Extending a lower bound as orbitals are added: 4 electrons in 5 orbitals of [CH₂=CHCH₂···H···CH₂OH]⁺ with H1 1.49 Å from C2 and 1.21 Å from C10

The reacting complex [CH₂=CHCH₂···H···CH₂OH]⁺, with H1 1.49 Å from C2 and 1.21 Å from C10, in a straight line. Bond lengths in Å: C2–H6 1.09. We keep 4 electrons in 5 localized RHF/6-31G orbitals, and freeze the other 36. Filled in the mean field: 1 = σ(C2–H6), 2 = σ(C2–H1–C10). Empty: 3 = σ*(C2–H6), 4 = σ*(H1–C10), 5 = p(C2).

Let a_p and b_p remove an up and a down electron from orbital p, and E_pq = a_p†a_q + b_p†b_q. Then H = Σ h_pq E_pq + ½ Σ (pq|rs) (E_pq E_rs − δ_qr E_ps) is defined by these rounded integrals, with h_pq = h_qp and (pq|rs) = (qp|rs) = (rs|pq). Any others are set to zero. That can drop small repulsion integrals, apart from their mean field, which we add to h. With that and the rounding, this H is only a model of the active space. Energies are in millihartree.
h11 = −2211, h22 = −2043, h33 = −1292, h44 = −1112, h55 = −1606, h12 = −58, h13 = −97, h14 = 12, h15 = −50, h23 = −23, h24 = −141, h25 = −57, h34 = −7, h35 = −73, h45 = −115
(11|11) = 700, (11|22) = 287, (11|33) = 641, (11|44) = 233, (11|55) = 471, (22|22) = 592, (22|33) = 276, (22|44) = 566, (22|55) = 399, (33|33) = 642, (33|44) = 224, (33|55) = 451, (44|44) = 624, (44|55) = 333, (55|55) = 562
(12|12) = 7, (13|13) = 159, (14|14) = 2, (15|15) = 37, (23|23) = 5, (24|24) = 138, (25|25) = 80, (35|35) = 27, (45|45) = 25
(11|13) = 8, (11|14) = −22, (11|23) = 20, (11|24) = 43, (11|25) = 80, (11|34) = −3, (11|45) = −25, (22|12) = 11, (22|13) = 46, (22|14) = 9, (22|15) = 27, (22|23) = −7, (22|24) = 56, (22|25) = −88, (22|34) = −5, (22|35) = 16, (22|45) = −48, (33|13) = −26, (33|14) = −19, (33|23) = 19, (33|24) = 40, (33|25) = 76, (33|35) = −4, (33|45) = −24, (44|12) = 5, (44|13) = 31, (44|14) = 13, (44|15) = 22, (44|23) = −9, (44|24) = −14, (44|25) = −105, (44|34) = −3, (44|35) = 14, (44|45) = −25, (55|12) = 12, (55|13) = 114, (55|14) = −7, (55|15) = 10, (55|23) = 3, (55|24) = 68, (55|25) = 69, (55|34) = −6, (55|35) = −2, (55|45) = −42
(12|13) = 11, (12|15) = 14, (12|23) = 4, (12|24) = 8, (12|25) = 4, (12|35) = 10, (12|45) = −3, (13|15) = 7, (13|23) = −5, (13|24) = 11, (13|25) = 28, (13|34) = −8, (13|45) = −10, (14|24) = −2, (14|25) = −6, (15|23) = 9, (15|24) = 7, (15|34) = −2, (15|35) = 27, (15|45) = −4, (23|25) = 7, (23|35) = 9, (24|25) = −2, (24|34) = −4, (24|35) = 4, (24|45) = −49, (25|35) = −4, (25|45) = 10, (34|45) = 2, (35|45) = −2

We have numbered the empty orbitals roughly in order of falling occupation, from a preliminary diagonalization of the whole active space. We begin with orbitals 1 to 3, dropping every term of H that has another, and then bring back the others one at a time. H, E₀, the operators and the sums over orbitals always refer to the orbitals kept so far.

E₀ is the lowest energy of this finite-basis H for 4 electrons with total spin 0. ⟨H⟩ is linear in the moments γ_pq = ⟨E_pq⟩ and Γ(pq|rs) = ⟨E_pq E_rs⟩ − δ_qr γ_ps, the spin-free one- and two-electron reduced density matrices (RDMs). As H is real, we can take the state to be real, with γ_pq = γ_qp and Γ(pq|rs) = Γ(rs|pq) = Γ(qp|sr). Minimizing ⟨H⟩ over all values of the moments that meet a chosen set of necessary conditions is a semidefinite program, and gives a lower bound (the variational 2-RDM method, or bootstrap).

Our operators are the excitations E_pq, the triplet excitations M_pq = √6 b_p†a_q, the singlet pairs S_pq = b_q a_p + b_p a_q, the triplet pairs T_pq = √6 a_q a_p, the hole pairs S† and T†, and c_p = √2 a_p and c†. The square roots only clear fractions. Averaging a state over all directions of its spin leaves γ and Γ unchanged, so we always do so, for trial states too. Then γ and Γ determine the averages of our operators' products. Normal ordering gives
⟨E_pq†E_rs⟩ = δ_pr γ_qs + Γ(qp|rs)
⟨M_pq†M_rs⟩ = 3δ_pr γ_qs − Γ(qp|rs) − 2Γ(qs|rp)
⟨S_pq†S_rs⟩ = Γ(pr|qs) + Γ(ps|qr)
⟨T_pq†T_rs⟩ = Γ(pr|qs) − Γ(ps|qr)
For holes, add 2δ_pq w_rs + 2δ_rs w_pq − δ_ps w_rq − δ_rq w_ps to each Γ(pq|rs), where w = δ − γ.

The N-representability conditions that we impose are:
- Sum rules, two for the number of electrons and one for the total spin: Σ γ_pp = 4, Σ_r Γ(pq|rr) = 3γ_pq and Σ_r Γ(pr|rq) = 0.
- Box bounds: 0 ≤ γ_pp ≤ 2, 0 ≤ Γ(pp|qq) ≤ 4, and any other γ is within ±1 and Γ within ±2.
- ⟨A†A⟩ ≥ 0 for each single operator A above.
- The square O†O has ⟨O†O⟩ ≥ 0 for every real combination O of the operators in a chosen basis, so that their moment matrix ⟨A†B⟩ is positive semidefinite. It has a block for each type of operator, and the constant 1 counts as type E. Complete blocks give the P (S, T), Q (S†, T†) and G (E, M) conditions. With only two holes, as at the start, Q alone would already be exact.

This H is small enough to diagonalize, so we do that first. To make a trial state, we take the main kets of the exact lowest state, and optimize and round their amplitudes. This trial state, which we don't normalize, gives an upper bound. In its kets, pq creates the singlet pair a_p†b_q† + a_q†b_p†, and pp creates a_p†b_p†.
ψ = 200|11 22⟩ − 18|22 33⟩ − |12 33⟩
Its energy is U ≈ −6096.491, and its correlation energy, counted from its first ket, is 14.5. The orbitals hold 1.98, 2.00 and 0.02 electrons. By the gap we mean U minus the lower bound, and by a gain or loss a rise or fall of the lower bound. We also solve with complete blocks beforehand, and use that bound and E₀ to judge our progress and decide when to stop.

We start with these operators in the basis:
Complete blocks: S, T
The bound is then −6150.5.

At each step we look for single operators or small groups that would rule out the current minimizer, and shortlist them, mainly by cheap estimates that use ψ. We try each candidate by solving again, and keep the one that raises the bound most per operator. Those that we show or work through are picked afterwards: the winner, and a sample that favours large gains and violations. Choices are made before rounding, and ties or very near ties are broken arbitrarily. Gains, losses and computed bounds follow from the rounded gaps, so a very small gain or loss shows as zero. Moments, matrix entries, weights and other diagnostics are each rounded from unrounded values, so they can disagree in the last digits, or show as zero when small. Numbers are computed in floating point unless they are called proved. Proved bounds are rounded outwards, and the windows between them come from the printed numbers, as do percentages. By the minimizer we mean the optimal moments, taken near their analytic centre if they aren't unique.

In tables, O combines the new operators, and perhaps some already in the basis, so that its square has a negative average at the minimizer.

Steps 1 and 2, showing only what we keep:
step | gap | add | O | ⟨O†O⟩ | in ψ | gain
1 | 54.0 | M11, M21 | M11 + M21 | −8.4 | <0.01 | 30.5
2 | 23.50 | M12 | M12 − M21 | −12 | <0.1 | 14.26

The dual solution is a certificate: it writes ⟨H⟩ as the bound plus nonnegative terms, such as weighted squares. A term's slack is its value in ψ, so the slacks add up to the gap and show where the bound, or ψ, falls short. In a tight certificate, an operator's square can therefore have a large weight only if the operator nearly annihilates ψ. A certificate's split into squares isn't unique, so squares that we quote in different places can come from different splits. If a square averages to −v at the minimizer, forcing it up to zero should raise the bound by about kv²/2, where k is its stiffness. A new operator often gains more than that, since it allows other squares too. One extra solve gives the stiffness of every square: 1/k = gᵀ(∇²Φ)⁻¹g, where g is the gradient of that average with respect to the independent moments, and Φ = −μ Σ log det is the interior-point solver's barrier, summed over the blocks and scalar inequalities, at the central path's point with μ = gap/200.

Step 3. The gap is 9.24. We try 22 candidates, and show 8.
Terms with most slack, taking at most one from each block: the square of S23 + 0.21 S13 + 0.15 S33 + 0.09 S12 + … with weight 169 has 6.8.
add | lowest eigenvector of the enlarged matrix | eigenvalue −v | eigenvector's square in ψ | k | kv²/2 | gain
E13, E21, E31 | 0.7 E13 + 0.7 E21 + 0.1 E31 | −0.059 | 0.0035 | 390 | 0.68 | 1.14
E21, E23 | 0.7 E23 + 0.7 E21 | −0.053 | 0.0001 | 1800 | 2.5 | 2.02
M13 | 0.7 M13 + 0.5 M11 − 0.4 M12 − 0.4 M21 | −0.27 | 0.029 | 190 | 6.9 | 7.43
M22 | 0.7 M22 + 0.5 M21 + 0.5 M12 + … | −0.010 | 0.010 | 1400 | 0.07 | 0.22
M23 | 0.7 M23 − 0.5 M21 − 0.5 M11 − 0.06 M12 | −0.24 | <0.001 | 510 | 15 | 6.53
S12†, S13†, S23† | 0.7 S12† + 0.5 S23† + 0.5 S13† | −0.17 | <0.001 | 1200 | 17 | 6.62
S12†, S22†, S23† | 0.7 S23† + 0.5 S12† − 0.5 S22† | −0.16 | <0.001 | 960 | 12 | 5.58
S12†, S23† | 0.7 S23† + 0.7 S12† | −0.12 | <0.001 | 510 | 3.7 | 2.76
We keep M13, which moves an electron from σ*(C2–H6) to σ(C2–H6) and flips its spin. Since M13 puts an electron into the nearly full σ(C2–H6), it nearly annihilates ψ, and its square averages to only 0.048 there. The new certificate has M13 in the square of M13 + 0.86 M11 − 0.82 M12 − 0.18 M21, with weight 16, and its cross terms with M13 supply 17 of the coefficient 22 of Γ(12|13) in ⟨H⟩.

Step 4. The gap is 1.806. We try 22 candidates.
As a check, we then solve for each operator not yet in block M, with these gains: M22 → 0.298; M23 → 1.305; M31 → 1.592; M32 → 0.079; M33 → 0.298.
The best of these is also the best of our candidates. We keep M31, which moves an electron from σ(C2–H6) to σ*(C2–H6) and flips its spin. To see why M13 and M31 go together, note that M13|22 33⟩ = −M31|11 22⟩. These kets have amplitudes −18 and 200 in ψ, so they cancel in M13 − 0.09 M31. Its square averages to 0.00015 in ψ, against 0.048 for M13 alone. The new certificate has M31 in the square of M13 + 0.1 M11 − 0.09 M31 − 0.08 M12 + …, with weight 157, and its cross terms with M31 supply 87 of the coefficient 159 of Γ(13|13) in ⟨H⟩.

With 5 operators added, the gap is 0.214. We stop here, and accept this gap against the 0.020 that complete blocks would leave. We try removing each operator in turn, and drop T12, T13 and T23, which add little. The gap is then 0.214.

The sum-of-squares certificate for the conditions that we chose, rounded to rational numbers and verified in exact arithmetic, proves E₀ ≥ −6096.705.

With the trial state, we have proved −6096.705 ≤ E₀ ≤ −6096.490, a window of 0.215, or 1.5% of ψ's correlation energy. Our earlier diagonalization gave E₀ ≈ −6096.511, so the lower bound is off by 0.194 and the upper by 0.021.

Now bring back orbital 4, σ*(H1–C10). That can lower E₀, so the last lower bound need not hold.

As before, we first diagonalize H, solve with complete blocks, and make a trial state:
ψ = 1000|11 22⟩ − 91|22 33⟩ − 82|11 44⟩ − 7|11 24⟩ + 7|33 44⟩ − 5|12 33⟩ − 5|13 24⟩ − 3|12 44⟩ − 2|11 33⟩
Its energy is U ≈ −6107.995, and its correlation energy, counted from its first ket, is 26. The orbitals hold 1.98, 1.99, 0.02 and 0.01 electrons.

With the basis that we have, the bound is −7306.

No operator in the basis acts on the new orbital yet. So for as long as box bounds account for over 30% of the gap, we try whole classes of operators that do, and keep the class that gains most per operator if it closes at least a fifth of the gap. The gap is 1198.
Slack in each block or other part of the certificate, leaving out any that rounds to zero: box bounds 1169, single operators 2, M 10, S 17.
Terms with most slack: 138(2 + Γ(24|24)) has 254; 114(2 − Γ(24|44)) has 228; 36(2 − Γ(11|14)) has 72.
The off-diagonal moments that lower the minimizer's energy most, relative to ψ, are γ24 = 1 (−0.01 in ψ; coefficient −282 in ⟨H⟩, counting every term with this moment), Γ(24|24) = −2 (−0.16 in ψ; coefficient 138 in ⟨H⟩), Γ(22|24) = −2 (−0.01 in ψ; coefficient 112 in ⟨H⟩) and Γ(13|22) = −1.99 (0.00 in ψ; coefficient 92 in ⟨H⟩).
add | gain
E14, E24, E34 | 52
E14, E24, E34, E41, E42, E43, E44 | 727
E41, E42, E43 | 34
M14, M24, M34 | 395
M14, M24, M34, M41, M42, M43, M44 | 1053
M41, M42, M43 | 366
S14, S24, S34, S44 | 978
S14†, S24†, S34†, S44† | 251
T14, T24, T34 | 44
T14†, T24†, T34† | 36
We keep S14, S24, S34 and S44.

The gap is 220.2.
Slack by part: box bounds 207, M 6, S 7.
Terms with most slack: 24(2 − Γ(14|33)) has 48; 22(2 + Γ(13|24)) has 43; 17(2 − Γ(12|43)) has 35.
Off the diagonal, the energy is lowered most by Γ(13|22) = −2 (0.00 in ψ; coefficient 92 in ⟨H⟩), Γ(11|24) = −1.91 (−0.03 in ψ; coefficient 86 in ⟨H⟩), Γ(14|33) = 2 (0.00 in ψ; coefficient −38 in ⟨H⟩) and Γ(13|42) = −2 (0.00 in ψ; coefficient 22 in ⟨H⟩).
add | gain
E14, E24, E34 | 51.8
E14, E24, E34, E41, E42, E43, E44 | 52.0
E41, E42, E43 | 39.2
M14, M24, M34 | 191.9
M14, M24, M34, M41, M42, M43, M44 | 203.8
M41, M42, M43 | 171.0
S14†, S24†, S34†, S44† | 0.0
T14, T24, T34 | 51.9
T14†, T24†, T34† | 44.0
We keep M14, M24 and M34.

Steps 1 and 2, showing only what we keep:
step | gap | add | O | ⟨O†O⟩ | in ψ | gain
1 | 28.27 | M32 | M14 − 0.2 M32 | −0.29 | 0.22 | 12.75
2 | 15.52 | M42 | M13 − M24 − 0.2 M31 + 0.2 M42 | −0.30 | 0.15 | 5.37

Step 3. The gap is 10.15. We try 22 candidates, and show 7.
Slack by part: single operators 0.1, M 9.1, S 1.0.
Terms with most slack: the square of M12 − 0.57 M21 − 0.33 M11 − 0.28 M13 + … with weight 43 has 2.8.
Off the diagonal, the energy is lowered most by Γ(24|24) = −0.22 (−0.16 in ψ; coefficient 138 in ⟨H⟩), Γ(13|13) = −0.22 (−0.18 in ψ; coefficient 159 in ⟨H⟩), Γ(13|24) = −0.26 (−0.02 in ψ; coefficient 22 in ⟨H⟩) and Γ(13|22) = −0.028 (0.000 in ψ; coefficient 92 in ⟨H⟩).
add | eigenvector | −v | in ψ | k | kv²/2 | gain
E24, E31, E42 | E24 + 0.1 E31 + 0.1 E42 | −0.032 | 0.030 | 1900 | 1.0 | 1.92
M22 | 0.6 M22 + 0.5 M11 + 0.4 M13 + 0.3 M12 + … | −0.026 | 0.0083 | 860 | 0.29 | 0.35
M23 | 0.7 M12 − 0.6 M23 + 0.4 M21 − 0.2 M13 + … | −0.024 | 0.028 | 120 | 0.03 | 0.26
M43 | 0.8 M21 − 0.4 M13 − 0.3 M14 − 0.2 M43 + … | −0.0025 | 0.031 | 10000 | 0.03 | 0.10
S11†, S33† | S11† + 0.1 S33† | −0.033 | 0.0015 | 4700 | 2.6 | 1.95
S22†, S44† | S22† + 0.1 S44† | −0.034 | 0.0030 | 3900 | 2.3 | 1.84
T12, T34 | T34 + 0.07 T12 | −0.022 | 0.028 | 1400 | 0.34 | 0.21
We keep S11† and S33†. Note that S11†|22 33⟩ = S33†|11 22⟩. These kets have amplitudes −91 and 1000 in ψ, so they cancel in S11† + 0.091 S33†. Its square averages to less than 0.00001 in ψ, against 0.033 for S11† alone. The new certificate has S33† in the square of S11† + 0.1 S33†, with weight 171, and its cross terms with S33† supply 69 of the coefficient 159 of Γ(13|13) in ⟨H⟩.

Step 4. The gap is 8.20. We try 23 candidates, and show 9.
(a) The minimizer has Γ(13|24) = −0.40 (−0.02 in ψ; coefficient 22 in ⟨H⟩), γ11 = 1.98, γ44 = 0.020, Γ(13|31) = 0.00 and Γ(24|42) = 0.000. For O = E24 + 0.2 E31,
⟨O†O⟩ = [γ44 + Γ(24|42)] + 0.04[γ11 + Γ(13|31)] + 0.4Γ(13|24) = 0.020 + 0.079 − 0.160 = −0.061, against 0.085 in ψ.
Adding E24 and E31 would give the enlarged matrix the lowest eigenvalue −0.059, whose eigenvector's square has stiffness 1500, which suggests a gain of 2.6. They gain 2.77.
(b) The minimizer has Γ(33|44) = 0.04 (0.00 in ψ). For A = M34 and B = M43,
⟨A†A⟩ = 3γ44 − 2Γ(33|44) − Γ(34|43) = 0.006
⟨A†B⟩ = −3Γ(34|34) = −0.0134, ⟨B†B⟩ = 3γ33 − 2Γ(33|44) − Γ(34|43) = 0.008
So O = A + 0.9B has ⟨O†O⟩ = −0.012, against 0.078 in ψ.
Adding M43 would give eigenvalue −0.0093 and stiffness 1100, so we expect 0.05. It gains 0.17.
(c) The minimizer has Γ(13|24) = −0.40 (−0.02 in ψ; coefficient 22 in ⟨H⟩) and Γ(14|23) = 0.24 (0.01 in ψ; coefficient 0 in ⟨H⟩). For A = T12† and B = T34†,
⟨A†A⟩ = 6 − 3γ11 − 3γ22 + Γ(11|22) − Γ(12|21) = 0.057
⟨A†B⟩ = Γ(13|24) − Γ(14|23) = −0.642, ⟨B†B⟩ = 6 − 3γ33 − 3γ44 + Γ(33|44) − Γ(34|43) = 5.94
So O = A + 0.1B has ⟨O†O⟩ = −0.012, against 0.054 in ψ.
Adding T12† and T34† would give eigenvalue −0.013 and stiffness 1100, so we expect 0.09. They gain 0.24.
Gains from other candidates: E13, E24 and E31 → 3.84; E13, E24, E31 and E42 → 6.33; E21 and E43 → 0.21; M33 → 0.03; M44 → 0.12; T12 and T34 → 0.24.
We keep E13, E24, E31 and E42. Note that E24|11 44⟩ = E42|11 22⟩. These kets have amplitudes −82 and 1000 in ψ, so they cancel in E24 + 0.082 E42. Its square averages to 0.00041 in ψ, against 0.014 for E24 alone. The new certificate has E42 in the square of E24 + 0.09 E42 + 0.06 E13 + 0.04 E31, with weight 258, and its cross terms with E42 supply 46 of the coefficient 138 of Γ(24|24) in ⟨H⟩.

Steps 5 to 10, showing only what we keep:
step | gap | add | O | ⟨O†O⟩ | in ψ | gain
5 | 1.865 | M23 | M23 − 0.7 M11 − 0.7 M21 | −0.046 | 0.019 | 0.401
6 | 1.464 | E22 | E24 + 0.09 E42 + 0.02 E31 + 0.01 E22 | −0.00073 | 0.00040 | 0.202
7 | 1.262 | 1 | E13 + 0.34 E22 + 0.1 E31 − 0.7 | −0.0086 | 0.0040 | 0.175
8 | 1.087 | E44 | E22 + E44 − 2 | −0.0023 | 0.00008 | 0.329
9 | 0.758 | E41 | E13 − 0.2 E24 + 0.1 E31 + 0.03 E41 | −0.0012 | 0.0021 | 0.114
10 | 0.644 | M33 | M33 − 0.9 M14 + 0.3 M12 | −0.0093 | 0.0051 | 0.121

With 21 operators added, the gap is 0.523. We stop here to keep the program small. We try removing each operator in turn, and drop S11† and S33†, which add little. The gap is then 0.524.

The sum-of-squares certificate for the conditions that we chose, rounded to rational numbers and verified in exact arithmetic, proves E₀ ≥ −6108.520.

With the trial state, we have proved −6108.520 ≤ E₀ ≤ −6107.995, a window of 0.525, or 2.0% of ψ's correlation energy. Our earlier diagonalization gave E₀ ≈ −6108.018, so the lower bound is off by 0.502 and the upper by 0.023.

Now bring back orbital 5, p(C2).

As before, we first diagonalize H, solve with complete blocks, and make a trial state:
ψ = 500|11 22⟩ − 45|22 33⟩ − 42|11 44⟩ − 29|11 55⟩ − 13|22 55⟩ − 9|11 45⟩ − 8|13 25⟩ − 4|15 23⟩ − 4|22 35⟩ + 4|33 44⟩ − 3|11 24⟩ + 3|11 25⟩ − 3|11 35⟩ − 3|13 24⟩ + 3|14 25⟩ + 3|33 55⟩ − 2|12 33⟩ − 2|12 44⟩ + 2|13 55⟩ − 2|22 45⟩
Its energy is U ≈ −6115.594, and its correlation energy, counted from its first ket, is 34. The orbitals hold 1.98, 1.98, 0.02, 0.02 and 0.01 electrons, each rounded separately.

With the basis that we have, the bound is −10605.

The gap is 4489.
Terms with most slack: 248(2 − Γ(25|44)) has 496; 232(2 − Γ(22|25)) has 461.
Off the diagonal, the energy is lowered most by Γ(25|44) = 2 (0.00 in ψ; coefficient −210 in ⟨H⟩), Γ(22|25) = 2 (0.01 in ψ; coefficient −176 in ⟨H⟩) and Γ(11|25) = −2 (0.02 in ψ; coefficient 160 in ⟨H⟩).
add | gain
E15, E25, E35, E45 | 2978
E15, E25, E35, E45, E51, E52, E53, E54, E55 | 3994
E51, E52, E53, E54 | 2637
M15, M25, M35, M45 | 2176
M15, M25, M35, M45, M51, M52, M53, M54, M55 | 4356
M51, M52, M53, M54 | 2224
S15, S25, S35, S45, S55 | 3287
S15†, S25†, S35†, S45†, S55† | 176
T15, T25, T35, T45 | 2
T15†, T25†, T35†, T45† | 0
We keep E15, E25, E35 and E45.

The gap is 1511.
Slack by part: box bounds 1180, single operators 6, E 285, M 6, S 34.
Off the diagonal, the energy is lowered most by Γ(11|25) = −2 (0.02 in ψ; coefficient 160 in ⟨H⟩), Γ(25|33) = −2 (0.00 in ψ; coefficient 152 in ⟨H⟩) and Γ(45|55) = 2 (0.00 in ψ; coefficient −84 in ⟨H⟩).
add | gain
E51, E52, E53, E54 | 824
E51, E52, E53, E54, E55 | 1016
M15, M25, M35, M45 | 844
M15, M25, M35, M45, M51, M52, M53, M54, M55 | 1486
M51, M52, M53, M54 | 635
S15, S25, S35, S45, S55 | 1441
S15†, S25†, S35†, S45†, S55† | 124
T15, T25, T35, T45 | 9
T15†, T25†, T35†, T45† | 0
We keep S15, S25, S35, S45 and S55.

The gap is 69.9.
Slack by part: box bounds 24, single operators 1, E 13, M 5, S 27.
add | gain
E51, E52, E53, E54 | 35.9
E51, E52, E53, E54, E55 | 44.8
M15, M25, M35, M45 | 47.6
M15, M25, M35, M45, M51, M52, M53, M54, M55 | 55.3
M51, M52, M53, M54 | 35.4
S15†, S25†, S35†, S45†, S55† | 0.0
T15, T25, T35, T45 | 3.1
T15†, T25†, T35†, T45† | 0.0
We keep M15, M25, M35 and M45.

Step 1. The gap is 22.30. We try 30 candidates, and show 13.
Slack by part: single operators 0.2, E 6.3, M 6.3, S 9.5.
Terms with most slack: the square of S55 + 0.28 S35 + 0.23 S33 + 0.21 S25 + … with weight 109 has 7; the square of E25 − 0.93 E44 − 0.8 E22 + 1.58 + … with weight 113 has 4.2; the square of M12 + 0.31 M35 − 0.29 M15 − 0.15 M13 + … with weight 68 has 3.8.
(a) The minimizer has Γ(45|54) = −0.017 (0.001 in ψ; coefficient 25 in ⟨H⟩), Γ(45|45) = 0.031 (0.010 in ψ; coefficient 25 in ⟨H⟩), Γ(13|45) = 0.022 (0.000 in ψ; coefficient −20 in ⟨H⟩), γ33 = 0.03, γ44 = 0.024, γ55 = 0.06, Γ(13|31) = 0.00 and Γ(13|54) = −0.004. For O = E54 − 0.5 E13 − 0.5 E45,
⟨O†O⟩ = [γ44 + Γ(45|54)] + 0.25[γ33 + Γ(13|31)] + 0.25[γ55 + Γ(45|54)] − Γ(13|45) − Γ(45|45) + 0.5Γ(13|54) = 0.007 + 0.008 + 0.011 − 0.022 − 0.031 − 0.002 = −0.029, against 0.013 in ψ.
Adding E54 would give eigenvalue −0.031 and stiffness 1000, so we expect 0.48. It gains 2.33.
(b) The minimizer has Γ(15|34) = 0.243 (0.00 in ψ; coefficient −4 in ⟨H⟩), Γ(11|44) = 0.03, Γ(14|35) = −0.24, Γ(14|41) = 0.00, Γ(33|55) = 0.01 and Γ(35|53) = 0.00. For O = M14 + 0.9 M53,
⟨O†O⟩ = [3γ44 − 2Γ(11|44) − Γ(14|41)] + 0.81[3γ33 − 2Γ(33|55) − Γ(35|53)] − 1.8[Γ(14|35) + 2Γ(15|34)] = 0.01 + 0.06 − 0.44 = −0.37, against 0.040 in ψ.
Adding M53 would give eigenvalue −0.24 and stiffness 43, so we expect 1.2. It gains 2.08.
(c) The minimizer has Γ(15|51) = −0.04 and Γ(34|43) = 0.00. For O = E15 − E43,
⟨O†O⟩ = [γ55 + Γ(15|51)] + [γ33 + Γ(34|43)] − 2Γ(15|34) = 0.02 + 0.03 − 0.49 = −0.44, against 0.019 in ψ.
Adding E43 would give eigenvalue −0.26 and stiffness 41, so we expect 1.4. It gains 1.26.
Gains from other candidates: E11 → 0.99; E12 → 0.87; E21 → 0.22; E52 → 6.78; M44 → 1.03; M51 → 1.44; M55 → 1.94; S11†, S22† and S55† → 1.97; S22†, S44† and S55† → 2.57; T13, T23 and T45 → 1.02.
We keep E52, which moves an electron from σ(C2–H1–C10) to p(C2). Note that E25|11 55⟩ = E52|11 22⟩. These kets have amplitudes −29 and 500 in ψ, so they cancel in E25 + 0.058 E52. Its square averages to 0.0023 in ψ, against 0.0090 for E25 alone. The new certificate has E52 in the square of E25 − 0.81 E44 + 0.13 E52 + 1.5 + …, with weight 121, and its cross terms with E52 supply 31 of the coefficient 80 of Γ(25|25) in ⟨H⟩.

Step 2. The gap is 15.52. We try 28 candidates, and show 10.
Terms with most slack: the square of M12 + 0.25 M35 − 0.24 M33 − 0.2 M15 + … with weight 65 has 3.6; the square of S55 + 0.6 S33 + 0.54 S35 + 0.22 S44 + … with weight 76 has 3.3.
Off the diagonal, the energy is lowered most by Γ(13|13) = −0.23 (−0.18 in ψ; coefficient 159 in ⟨H⟩), Γ(25|25) = −0.21 (−0.11 in ψ; coefficient 80 in ⟨H⟩) and Γ(22|25) = 0.039 (0.012 in ψ; coefficient −176 in ⟨H⟩).
add | eigenvector | −v | in ψ | k | kv²/2 | gain
E32 | 0.8 E15 + 0.5 E25 − 0.2 E13 + 0.04 E32 + … | −0.0034 | 0.012 | 5300 | 0.03 | 0.19
E43 | 0.7 E43 − 0.7 E15 − 0.3 E25 − 0.04 E45 + … | −0.20 | 0.012 | 42 | 0.84 | 0.95
E55 | 0.5 E13 + 0.4 E15 + 0.4 E55 − 0.6 + … | −0.011 | 0.0059 | 9600 | 0.58 | 5.02
M41 | 0.6 M15 − 0.4 M24 − 0.3 M35 − 0.03 M41 + … | −0.0050 | 0.017 | 7200 | 0.09 | 0.20
M44 | 0.8 M44 − 0.3 M45 + 0.3 M24 − 0.3 M21 + … | −0.010 | 0.0068 | 6700 | 0.34 | 0.86
M51 | 0.7 M15 + 0.4 M34 + 0.3 M23 − 0.09 M51 + … | −0.044 | 0.038 | 1000 | 1.0 | 1.27
M53 | 0.7 M53 + 0.7 M14 + 0.3 M24 + 0.1 M35 + … | −0.19 | 0.021 | 44 | 0.79 | 1.34
S11†, S33†, S55† | S11† + 0.1 S33† + 0.07 S55† | −0.056 | 0.013 | 1100 | 1.7 | 2.00
T13, T23, T45 | 0.7 T45 + 0.7 T13 + 0.3 T23 | −0.42 | 0.004 | 9.4 | 0.83 | 0.70
T13, T45 | 0.7 T13 + 0.7 T45 | −0.38 | <0.001 | 7.0 | 0.51 | 0.38
We keep E55, which counts the electrons in p(C2). The sum E22 + E44 + E55 counts the electrons in σ(C2–H1–C10), σ*(H1–C10) and p(C2) together, and that number fluctuates much less than its parts: its variance is 0.0032 in ψ, against 0.018 for E55 alone. The new certificate has E55 in the square of E22 + 0.75 E44 + 0.63 E55 − 1.98 + …, with weight 265.

Step 3. The gap is 10.50. We try 27 candidates, and show 8.
Terms with most slack: the square of S55 + 0.73 S35 + 0.3 S25 + 0.17 S33 + … with weight 81 has 2.4; the square of E22 + 0.76 E44 − 0.68 E25 − 1.98 + … with weight 257 has 2.3.
(a) The minimizer has Γ(15|24) = −0.13 (−0.01 in ψ; coefficient 14 in ⟨H⟩). For A = E24, B = E15, C = E42 and D = E51,
⟨A†A⟩ = γ44 + Γ(24|42) = 0.020
⟨A†B⟩ = Γ(15|42) = 0.0134, ⟨B†B⟩ = γ55 + Γ(15|51) = 0.013
⟨A†C⟩ = Γ(24|24) = −0.181, ⟨B†C⟩ = Γ(15|24) = −0.129, ⟨C†C⟩ = γ22 + Γ(24|42) = 1.96
⟨A†D⟩ = Γ(15|24) = −0.129, ⟨B†D⟩ = Γ(15|15) = −0.131, ⟨C†D⟩ = Γ(15|42) = 0.01, ⟨D†D⟩ = γ11 + Γ(15|51) = 1.95
So O = A + 0.9B + 0.15C + 0.1D has ⟨O†O⟩ = −0.020, against 0.019 in ψ.
Adding E51 would give eigenvalue −0.017 and stiffness 5100, so we expect 0.74. It gains 1.22.
(b) The minimizer has Γ(22|22) = 1.946 (1.975 in ψ) and Γ(25|25) = −0.19 (−0.11 in ψ; coefficient 80 in ⟨H⟩). For A = S22†, B = S44† and C = S55†,
⟨A†A⟩ = 4 − 4γ22 + 2Γ(22|22) = 0.043
⟨A†B⟩ = 2Γ(24|24) = −0.36, ⟨B†B⟩ = 4 − 4γ44 + 2Γ(44|44) = 3.96
⟨A†C⟩ = 2Γ(25|25) = −0.39, ⟨B†C⟩ = 2Γ(45|45) = 0.04, ⟨C†C⟩ = 4 − 4γ55 + 2Γ(55|55) = 3.93
So O = A + 0.1B + 0.1C has ⟨O†O⟩ = −0.027, against 0.012 in ψ.
Adding S22†, S44† and S55† would give eigenvalue −0.027 and stiffness 1500, so we expect 0.55. They gain 0.59.
Gains from other candidates: E23 → 0.35; E43 → 0.84; E54 → 1.05; M53 → 1.20; M55 → 0.69; T13, T23 and T45 → 0.71.
We keep E51, which moves an electron from σ(C2–H6) to p(C2).

Step 4. The gap is 9.28. We try 25 candidates, and show 8.
Off the diagonal, the energy is lowered most by Γ(25|25) = −0.20 (−0.11 in ψ; coefficient 80 in ⟨H⟩), Γ(22|25) = 0.036 (0.012 in ψ; coefficient −176 in ⟨H⟩), Γ(15|15) = −0.12 (−0.05 in ψ; coefficient 37 in ⟨H⟩) and γ15 = 0.022 (0.000 in ψ; coefficient −100 in ⟨H⟩).
add | eigenvector | −v | in ψ | k | kv²/2 | gain
E21 | 0.6 E15 + 0.5 E24 + 0.4 E25 + 0.3 E21 + … | −0.0047 | 0.0079 | 5700 | 0.06 | 0.23
E34 | 0.7 E34 + 0.5 E15 − 0.3 E25 − 0.3 E24 + … | −0.037 | 0.021 | 430 | 0.29 | 0.81
E43 | 0.7 E43 − 0.6 E15 − 0.3 E25 − 0.03 E45 + … | −0.21 | 0.009 | 76 | 1.7 | 1.06
E54 | 0.7 E54 − 0.7 E13 − 0.2 E45 − 0.2 E55 + … | −0.036 | 0.0041 | 1200 | 0.78 | 1.23
M44 | 0.8 M44 − 0.3 M45 − 0.3 M21 + 0.3 M33 + … | −0.0066 | 0.0082 | 4300 | 0.09 | 0.42
M53 | 0.7 M53 + 0.6 M14 + 0.3 M24 + 0.1 M35 + … | −0.20 | 0.023 | 82 | 1.6 | 1.10
M54 | 0.6 M54 − 0.6 M13 + 0.4 M45 + 0.2 M12 + … | −0.035 | 0.012 | 690 | 0.42 | 0.44
S22†, S44†, S55† | S22† + 0.1 S55† + 0.09 S44† | −0.030 | 0.010 | 1500 | 0.68 | 0.70
We keep E54, which moves an electron from σ*(H1–C10) to p(C2). Since E54 takes an electron from the nearly empty σ*(H1–C10), it nearly annihilates ψ, and its square averages to only 0.016 there. The new certificate has E54 in the square of E44 + 0.97 E22 + 0.59 E54 − 0.09 E13 − 1.91 + …, with weight 160, and its cross terms with E54 supply −18 of the coefficient −20 of Γ(13|45) in ⟨H⟩.

Steps 5 to 14, showing only what we keep:
step | gap | add | O | ⟨O†O⟩ | in ψ | gain
5 | 8.05 | M53 | M14 + M53 | −0.31 | 0.050 | 1.29
6 | 6.76 | M52 | M25 + 0.6 M23 − 0.5 M12 − 0.1 M52 | −0.029 | 0.025 | 0.77
7 | 5.99 | M55 | M55 + 0.3 M35 + 0.3 M45 | −0.014 | 0.0043 | 0.68
8 | 5.31 | M51 | M15 + 0.7 M23 − 0.6 M21 − 0.1 M51 | −0.018 | 0.049 | 0.41
9 | 4.90 | M22 | M11 + 0.7 M22 + 0.2 M21 + 0.2 M23 | −0.0046 | 0.0052 | 0.32
10 | 4.58 | E14 | E14 − 0.8 E25 − 0.1 E52 | −0.015 | 0.0055 | 0.30
11 | 4.28 | E53 | E24 + 0.6 E53 + 0.1 E42 | −0.0079 | 0.0081 | 0.20
12 | 4.08 | E12 | E35 + 0.6 E12 − 0.6 E53 + 0.1 E22 − 0.2 | −0.0026 | 0.011 | 0.19
13 | 3.89 | E21 | E24 + 0.9 E15 + 0.6 E21 + 0.5 E53 + 0.1 E42 + 0.07 E51 | −0.0028 | 0.013 | 0.18
14 | 3.71 | E23 | E14 − 0.9 E23 − 0.04 E52 | −0.0072 | 0.0016 | 0.13

With 27 operators added, the gap is 3.58. We stop here to keep the program small. We try removing each operator in turn, and drop M12, M23 and S34, which add little. The gap is then 3.69.

The sum-of-squares certificate for the conditions that we chose, rounded to rational numbers and verified in exact arithmetic, proves E₀ ≥ −6119.29. These are some of its main squares:
weight | operator | slack
392 | E13 + 0.09 E31 − 0.08 E44 + 0.09 + … | 0.24
369 | E22 + 0.96 E44 + 0.58 E55 − 1.99 + … | 1.16
253 | S44 − 0.28 S45 + 0.18 S24 − 0.16 S25 + … | 0.06
131 | M13 − 0.16 M55 − 0.12 M22 − 0.09 M31 + … | 0.08
108 | S55 + 0.19 S33 + 0.19 S25 + 0.15 S35 + … | 0.52

With the trial state, we have proved −6119.29 ≤ E₀ ≤ −6115.59, a window of 3.70, or 11% of ψ's correlation energy. Our earlier diagonalization gave E₀ ≈ −6115.78, so the lower bound is off by 3.51 and the upper by 0.19.

Here is a summary, with the gaps that complete blocks would leave, alone and with the T1 and T2 conditions (⟨O†O + OO†⟩ ≥ 0 for every cubic O):
orbitals | operators kept | gap | with P, Q and G | with T1 and T2 too
3 | 11 | 0.214 | 0.020 | 0.020
4 | 30 | 0.524 | 0.054 | 0.023
5 | 54 | 3.69 | 1.575 | 0.185